Magnetization curves of an Ising model on the hcp lattice, with J₁, J₁′, J₂ and J₃

The infinite hcp lattice consists of the integer points (x, y, z) with x − y ≡ 0 mod 3 for even z and x − y ≡ 1 mod 3 for odd z, with metric R² = x² + xy + y² + 2z². Each site has a spin σ = ±1, and H = Σ J σᵢσⱼ, counting each pair once, with couplings labelled by symmetry class.

class | R² | example | pairs per site
1 | 3 | (0,0,0) to (1,1,0), Δz = 0 | 3
1′ | 3 | (0,0,0) to (1,0,1), Δz = ±1 | 3
2 | 6 | (0,0,0) to (0,2,1) | 3
3 | 8 | (0,0,0) to (0,0,2) | 1

Bound the least energy per site E₀ at each magnetization M from 0 to 1, for (J₁, J₁′, J₂, J₃) = (3, 3, 1, 2), (6, 6, 1, 1), (6, 7, 4, 1), (20, 8, 6, −13), (5, 4, 1, 1), (3, 2, 1, 1), (10, 6, 4, 3) and (5, 1, −2, 3).

With spatial averages M = ⟨σ⟩ and C = ⟨σᵢσⱼ⟩, the energy per site is E = 3J₁C₁ + 3J₁′C₁′ + 3J₂C₂ + J₃C₃. An inequality that holds in every state of a small cluster can be averaged over all the cluster's symmetry images. That makes it a linear constraint on these moments in any configuration, periodic or not. Below, a, b, c, … are the values on a cluster's sites, in order, and brackets give the classes of their pairs. Coexisting domains of two structures attain the chord between their points (M, E). Kanamori's method proves a chord to be E₀ by writing E minus the chord as a sum of nonnegative terms.

For (3, 3, 1, 2), E = 9C₁ + 9C₁′ + 3C₂ + 2C₃. A search of periodic cells suggests these structures, with moments (M, C₁, C₁′, C₂, C₃):
I: σ = +1 only where 3x + z ≡ 0, 1, 4, 5 mod 9 (18-site cell); (−1/9, −1/3, −1/27, −1/27, −7/9); E = −5
II: σ = −1 only where 3x + 3y − z ≡ 0, 1, 4, 5 mod 9 (18-site cell); (1/9, −1/3, −1/27, −1/27, −7/9); E = −5
III: σ = −1 only where 2x − z ≡ 0, 1 mod 5 (10-site cell); (1/5, −1/3, −1/15, 1/5, −3/5); E = −21/5
IV: σ = −1 only where y + z ≡ 0 mod 3 (6-site cell); (1/3, −1/3, 1/9, 1/9, −1/3); E = −7/3
V: σ = −1 only where 2x − z ≡ 0 mod 5 (10-site cell); (3/5, 1/5, 1/5, 7/15, 1/5); E = 27/5
VI: σ = −1 only where 2x − z ≡ 1 mod 6 (6-site cell); (2/3, 1/3, 1/3, 1/3, 1/3); E = 23/3
VII: σ = +1 everywhere; (1, 1, 1, 1, 1); E = 23

On the equilateral triangle a (0,0,0), b (1,1,0), c (−1,2,0) [all pairs in class 1], ⟨(a+b+c)²⟩ = 3 + 6C₁ ≥ 1, as the sum is odd, so L₁ = 1 + 3C₁ ≥ 0.
On the 5-site cluster a (0,0,0), b (1,0,1), c (−1,1,1), d (0,2,1), e (0,0,2) [bc, bd, cd in class 1; ab, ac, be, ce in 1′; ad, de in 2; ae in 3], ⟨(a+b+c+d+e)²⟩ = 5 + 6C₁ + 8C₁′ + 4C₂ + 2C₃ ≥ 1, so L₂ = 2 + 3C₁ + 4C₁′ + 2C₂ + C₃ ≥ 0.
On the triangular bipyramid a (1,0,−1), b (2,−1,0), c (0,0,0), d (1,1,0), e (1,0,1) [bc, bd, cd in 1; ab, ac, ad, be, ce, de in 1′; ae in 3], ⟨(a+b+c+d+e)²⟩ = 5 + 6C₁ + 12C₁′ + 2C₃ ≥ 1, so L₃ = 2 + 3C₁ + 6C₁′ + C₃ ≥ 0.
Chord I–II is exact, as E + 5 = L₁ + (3/2)L₂ + (1/2)L₃ ≥ 0.
On (0,0,0), (0,0,2) [in class 3], L₄ = ⟨(1−a)(1−b)⟩ = 1 − 2M + C₃ ≥ 0.
On the regular octahedron a (0,0,0), b (1,1,0), c (−1,2,0), d (1,0,1), e (−1,1,1), f (0,2,1) [ab, ac, bc, de, df, ef in 1; ad, ae, bd, bf, ce, cf in 1′; af, be, cd in 2], ⟨(a+b+c+d+e+f−1)²⟩ = 7 − 12M + 12C₁ + 12C₁′ + 6C₂ ≥ 1, so L₅ = 1 − 2M + 2C₁ + 2C₁′ + C₂ ≥ 0.
Chord II–III is exact, as E − (9M − 6) = (1/2)L₁ + (1/2)L₃ + (3/2)L₄ + 3L₅ ≥ 0.
On the sites of L₃, ⟨(a+b+c+d+e−2)²⟩ = 9 − 20M + 6C₁ + 12C₁′ + 2C₃ ≥ 1, so L₆ = 4 − 10M + 3C₁ + 6C₁′ + C₃ ≥ 0.
Chord III–IV is exact, as E − (14M − 7) = (1/2)L₁ + (3/2)L₄ + 3L₅ + (1/2)L₆ ≥ 0.
On (0,0,0), (1,1,0) [in class 1], L₇ = ⟨(1−a)(1−b)⟩ = 1 − 2M + C₁ ≥ 0.
On the sites of L₅, ⟨(a+b+c+d+e+f−3)²⟩ = 15 − 36M + 12C₁ + 12C₁′ + 6C₂ ≥ 1, so L₈ = 7 − 18M + 6C₁ + 6C₁′ + 3C₂ ≥ 0.
Chord IV–V is exact, as E − (29M − 12) = (3/2)L₄ + (1/2)L₆ + (3/2)L₇ + L₈ ≥ 0.
On (0,0,0), (1,0,1) [in class 1′], L₉ = ⟨(1−a)(1−b)⟩ = 1 − 2M + C₁′ ≥ 0.
Chord V–VI is exact, as E − (34M − 15) = 2L₄ + 3L₇ + L₈ + 3L₉ ≥ 0.
On (0,0,0), (0,2,1) [in class 2], L₁₀ = ⟨(1−a)(1−b)⟩ = 1 − 2M + C₂ ≥ 0.
Chord VI–VII is exact, as E − (46M − 23) = 2L₄ + 9L₇ + 9L₉ + 3L₁₀ ≥ 0.

So in a field, with energy E − hM, M = 1/9 for 0 < h < 9, M = 1/5 for 9 < h < 14, M = 1/3 for 14 < h < 29, M = 3/5 for 29 < h < 34, M = 2/3 for 34 < h < 46 and M = 1 for h > 46. A linear program at fixed M also bounds E₀, starting from the range that the one-site moment leaves each term alone (Fréchet's inequalities). The table gives its bound at the M of II, III, IV, V and VI as larger clusters are admitted, and the worst gap there, relative to the 428/81 by which II beats a random arrangement with the same M, which has E = 23/81.

M | 1/9 | 1/5 | 1/3 | 3/5 | 2/3 | gap
each term alone (Fréchet) | −161/9 | −69/5 | −23/3 | 23/5 | 23/3 | 244%
plus L on ≤ 3 sites | −125/9 | −57/5 | −23/3 | 23/5 | 23/3 | 168%
plus L on ≤ 5 sites | −5 | −5 | −11/3 | 23/5 | 23/3 | 25%
plus L on ≤ 6 sites | −5 | −21/5 | −7/3 | 27/5 | 23/3 | 0

For (6, 6, 1, 1), E = 18C₁ + 18C₁′ + 3C₂ + C₃. The candidates are:
VIII: σ = −1 only where y + 2z ≡ 0, 1 mod 4 (8-site cell); (0, −1/3, −1/3, 1/3, 1); E = −10
III: M = 1/5, E = −36/5
IV: M = 1/3, E = −4
IX: σ = −1 only where y + 2z ≡ 0 mod 4 (8-site cell); (1/2, 0, 0, 2/3, 1); E = 3
V: M = 3/5, E = 44/5
VI: M = 2/3, E = 40/3
VII: M = 1, E = 40

On the regular tetrahedron a (2,−1,0), b (0,0,0), c (1,1,0), d (1,0,1) [ab, ac, bc in 1; ad, bd, cd in 1′], ⟨(a+b+c+d−1)²⟩ = 5 − 8M + 6C₁ + 6C₁′ ≥ 1, so L₁₁ = 2 − 4M + 3C₁ + 3C₁′ ≥ 0.
Chord VIII–III is exact, as E − (14M − 10) = L₁ + L₃ + 3L₅ + 2L₁₁ ≥ 0.
Chord III–IV is exact, as E − (24M − 12) = L₄ + 3L₅ + 4L₁₁ ≥ 0.
Chord IV–IX is exact, as E − (42M − 18) = L₆ + 3L₇ + L₈ + 2L₁₁ ≥ 0.
Chord IX–V is exact, as E − (58M − 26) = L₆ + 9L₇ + L₈ + 6L₉ ≥ 0.
Chord V–VI is exact, as E − (68M − 32) = L₄ + 12L₇ + L₈ + 12L₉ ≥ 0.
Chord VI–VII is exact, as E − (80M − 40) = L₄ + 18L₇ + 18L₉ + 3L₁₀ ≥ 0.
So M = 0 for 0 < h < 14, M = 1/5 for 14 < h < 24, M = 1/3 for 24 < h < 42, M = 1/2 for 42 < h < 58, M = 3/5 for 58 < h < 68, M = 2/3 for 68 < h < 80 and M = 1 for h > 80. At M = 0 the linear program's bound, with Fréchet's inequalities always kept, drops from −10 to −12 without L₁, −34/3 without L₃ and −12 without L₅. No other single L matters there.

For (6, 7, 4, 1), E = 18C₁ + 21C₁′ + 12C₂ + C₃. The candidates are:
X: σ = −1 only where z ≡ 1 mod 2 (2-site cell); (0, 1, −1, −1, 1); E = −14
XI: σ = −1 only where 2x − z ≡ 0, 2 mod 6 (6-site cell); (1/3, 1/3, −1/3, −1/3, 1/3); E = −14/3
XII: σ = −1 only where 2x + 2y + z ≡ 1 mod 4 (4-site cell); (1/2, 1/3, 0, 0, 0); E = 6
VI: M = 2/3, E = 52/3
VII: M = 1, E = 52

On the tetrahedron a (1,0,−1), b (0,0,0), c (1,1,0), d (1,0,1) [bc in 1; ab, ac, bd, cd in 1′; ad in 3], ⟨(a+b+c+d−1)²⟩ = 5 − 8M + 2C₁ + 8C₁′ + 2C₃ ≥ 1, so L₁₂ = 2 − 4M + C₁ + 4C₁′ + C₃ ≥ 0.
Chord X–XI is exact, as E − (28M − 14) = (17/2)L₅ + (7/2)L₁₀ + L₁₂ ≥ 0.
Chord XI–XII is exact, as E − (64M − 26) = L₆ + (5/2)L₈ + (9/2)L₁₀ ≥ 0.
Chord XII–VI is exact, as E − (68M − 28) = L₄ + 3L₈ + 3L₉ + 3L₁₀ ≥ 0.
Chord VI–VII is exact, as E − (104M − 52) = L₄ + 18L₇ + 21L₉ + 12L₁₀ ≥ 0.
So M = 0 for 0 < h < 28, M = 1/3 for 28 < h < 64, M = 1/2 for 64 < h < 68, M = 2/3 for 68 < h < 104 and M = 1 for h > 104. At M = 0 the linear program's bound drops from −14 to −17 without L₅. No other single L matters there.

For (20, 8, 6, −13), E = 60C₁ + 24C₁′ + 18C₂ − 13C₃. The candidates are:
XIII: σ = −1 only where x + y + z ≡ 0 mod 2 (4-site cell); (0, −1/3, 1/3, −1, 1); E = −43
XIV: σ = −1 only where x ≡ 0 mod 3 (6-site cell); (1/3, −1/3, 1/9, 1/9, 1); E = −85/3
XV: σ = −1 only at (0,0,0), (1,0,1), with periods (0,0,2), (2,2,0), (−2,4,0) (8-site cell); (1/2, 0, 1/3, 0, 1); E = −5
XVI: σ = −1 only where 2x + 3z ≡ 0 mod 6 (6-site cell); (2/3, 1/3, 1/3, 1/3, 1); E = 21
VII: M = 1, E = 89

On the sites of L₁₁, ⟨(a+b+c−d−1)²⟩ = 5 − 4M + 6C₁ − 6C₁′ ≥ 1, so L₁₃ = 2 − 2M + 3C₁ − 3C₁′ ≥ 0.
Chord XIII–XIV is exact, as E − (44M − 43) = 4L₁ + 18L₅ + 4L₁₃ + 13(1 − C₃) ≥ 0.
Chord XIV–XV is exact, as E − (140M − 75) = 12L₇ + 6L₈ + 4L₁₃ + 13(1 − C₃) ≥ 0.
Chord XV–XVI is exact, as E − (156M − 83) = 36L₇ + 4L₈ + 6L₁₀ + 13(1 − C₃) ≥ 0.
Chord XVI–VII is exact, as E − (204M − 115) = 60L₇ + 24L₉ + 18L₁₀ + 13(1 − C₃) ≥ 0.
So M = 0 for 0 < h < 44, M = 1/3 for 44 < h < 140, M = 1/2 for 140 < h < 156, M = 2/3 for 156 < h < 204 and M = 1 for h > 204. At M = 0 the linear program's bound drops from −43 to −47 without L₁ and −51 without L₅. No other single L matters there.

For (5, 4, 1, 1), E = 15C₁ + 12C₁′ + 3C₂ + C₃. The candidates are:
XVII: σ = −1 only where 2x − z ≡ 0, 1, 3 mod 6 (6-site cell); (0, −1/3, −1/9, −1/9, −1/3); E = −7
III: M = 1/5, E = −29/5
IV: M = 1/3, E = −11/3
V: M = 3/5, E = 7
VI: M = 2/3, E = 31/3
VII: M = 1, E = 31

Chord XVII–III is exact, as E − (6M − 7) = 2L₁ + L₃ + 3L₅ ≥ 0.
Chord III–IV is exact, as E − (16M − 9) = L₁ + L₄ + 3L₅ + 2L₁₁ ≥ 0.
Chord IV–V is exact, as E − (40M − 17) = L₆ + 6L₇ + L₈ ≥ 0.
Chord V–VI is exact, as E − (50M − 23) = L₄ + 9L₇ + L₈ + 6L₉ ≥ 0.
Chord VI–VII is exact, as E − (62M − 31) = L₄ + 15L₇ + 12L₉ + 3L₁₀ ≥ 0.
So M = 0 for 0 < h < 6, M = 1/5 for 6 < h < 16, M = 1/3 for 16 < h < 40, M = 3/5 for 40 < h < 50, M = 2/3 for 50 < h < 62 and M = 1 for h > 62.

For (3, 2, 1, 1), E = 9C₁ + 6C₁′ + 3C₂ + C₃. The candidates are:
XVII: M = 0, E = −13/3
II: M = 1/9, E = −37/9
IV: M = 1/3, E = −7/3
VI: M = 2/3, E = 19/3
VII: M = 1, E = 19

Chord XVII–II is exact, as E − (2M − 13/3) = (4/3)L₁ + L₂ + L₅ ≥ 0.
Chord II–IV is exact, as E − (8M − 5) = L₁ + L₄ + 3L₅ ≥ 0.
Chord IV–VI is exact, as E − (26M − 11) = L₄ + 3L₇ + L₈ ≥ 0.
Chord VI–VII is exact, as E − (38M − 19) = L₄ + 9L₇ + 6L₉ + 3L₁₀ ≥ 0.
So M = 0 for 0 < h < 2, M = 1/9 for 2 < h < 8, M = 1/3 for 8 < h < 26, M = 2/3 for 26 < h < 38 and M = 1 for h > 38.

For (10, 6, 4, 3), E = 30C₁ + 18C₁′ + 12C₂ + 3C₃. The candidates are:
XVII: M = 0, E = −43/3
II: M = 1/9, E = −121/9
XVIII: σ = −1 only where 2x − z ≡ 0, 1, 4 mod 7 (14-site cell); (1/7, −1/3, 1/21, −1/7, −5/7); E = −13
IV: M = 1/3, E = −23/3
XIX: σ = −1 only at (0,0,0), (1,0,3), with periods (1,1,2), (1,1,−2), (−2,4,0) (8-site cell); (1/2, 0, 1/3, 0, 0); E = 6
VI: M = 2/3, E = 21
VII: M = 1, E = 63

On a (1,0,−1), b (1,−2,0), c (2,−1,0), d (0,0,0), e (3,0,0), f (1,1,0), g (−1,2,0), k (1,0,1), add these lines, whose means follow the arrows:
  bc + bd + cd + ce + cf + df + dg + ef + fg → 9C₁
  ac + ad + af + ck + dk + fk → 6C₁′
  ab + ae + ag + bk + ek + gk → 6C₂
  2ak → 2C₃
Over 2⁸ states the least sum is −5, so L₁₄ = 5 + 9C₁ + 6C₁′ + 6C₂ + 2C₃ ≥ 0.
Chord XVII–II is exact, as E − (8M − 43/3) = (10/3)L₁ + L₂ + 4L₅ + L₁₄ ≥ 0.
Chord II–XVIII is exact, as E − (14M − 15) = 3L₁ + L₄ + 6L₅ + L₁₄ ≥ 0.
On the sites of L₃, ⟨(b+c+d−a−e)²⟩ = 5 + 6C₁ − 12C₁′ + 2C₃ ≥ 1, so L₁₅ = 2 + 3C₁ − 6C₁′ + C₃ ≥ 0.
Chord XVIII–IV is exact, as E − (28M − 17) = L₁ + 2L₄ + 12L₅ + L₁₅ ≥ 0.
Chord IV–XIX is exact, as E − (82M − 35) = 2L₄ + 3L₇ + 4L₈ + L₁₅ ≥ 0.
Chord XIX–VI is exact, as E − (90M − 39) = 3L₄ + 12L₇ + 3L₈ + 3L₁₀ ≥ 0.
Chord VI–VII is exact, as E − (126M − 63) = 3L₄ + 30L₇ + 18L₉ + 12L₁₀ ≥ 0.
So M = 0 for 0 < h < 8, M = 1/9 for 8 < h < 14, M = 1/7 for 14 < h < 28, M = 1/3 for 28 < h < 82, M = 1/2 for 82 < h < 90, M = 2/3 for 90 < h < 126 and M = 1 for h > 126.

For (5, 1, −2, 3), E = 15C₁ + 3C₁′ − 6C₂ + 3C₃. The candidates are:
XX: σ = −1 only where x + y ≡ 0 mod 2 (4-site cell, B19 order); (0, −1/3, −1/3, 1, 1); E = −9
III: M = 1/5, E = −41/5
IV: M = 1/3, E = −19/3
XXI: σ = −1 only at (0,0,0), (0,2,1), with periods (0,0,2), (2,2,0), (−2,4,0) (8-site cell, D0₁₉ order); (1/2, 0, 0, 1, 1); E = −3
VII: M = 1, E = 15

On (0,0,0), (0,2,1), (0,0,2) [ab, bc in 2; ac in 3], (a−b+c)² ≥ 1 gives L₁₆ = 1 − 2C₂ + C₃ ≥ 0.
Chord XX–III is exact, as E − (4M − 9) = 4L₁ + L₁₁ + 3L₁₆ ≥ 0.
On the sites of L₁₄, add:
  −(a + k) − 2(c + d + f) → −8M
  2(cd + cf + df) + bc + bd + ce + dg + ef + fg → 12C₁
  −(ab + ae + ag + bk + ek + gk) → −6C₂
  2ak → 2C₃
Over 2⁸ states the least sum is −8, so L₁₇ = 4 − 4M + 6C₁ − 3C₂ + C₃ ≥ 0.
Chord III–IV is exact, as E − (14M − 11) = (1/2)L₄ + (1/2)L₅ + (1/3)L₆ + (13/6)L₁₇ ≥ 0.
On a cluster of 9 sites, optimized weights (not listed), checked on all 2⁹ states, give L₁₈ = 44 − 34M + 63C₁ − 42C₁′ − 36C₂ + 9C₃ ≥ 0.
Chord IV–XXI is exact, as E − (20M − 13) = (11/8)L₆ + (1/2)L₁₇ + (1/8)L₁₈ ≥ 0.
Chord XXI–VII is exact, as E − (36M − 21) = 15L₇ + 3L₉ + 3L₁₆ ≥ 0.
So M = 0 for 0 < h < 4, M = 1/5 for 4 < h < 14, M = 1/3 for 14 < h < 20, M = 1/2 for 20 < h < 36 and M = 1 for h > 36. At M = 0 the linear program's bound drops from −9 to −10 without L₁ and −10 without L₁₆. No other single L matters there.

The searches whose results were kept took 0.6 s, with candidate clusters and inequalities already listed.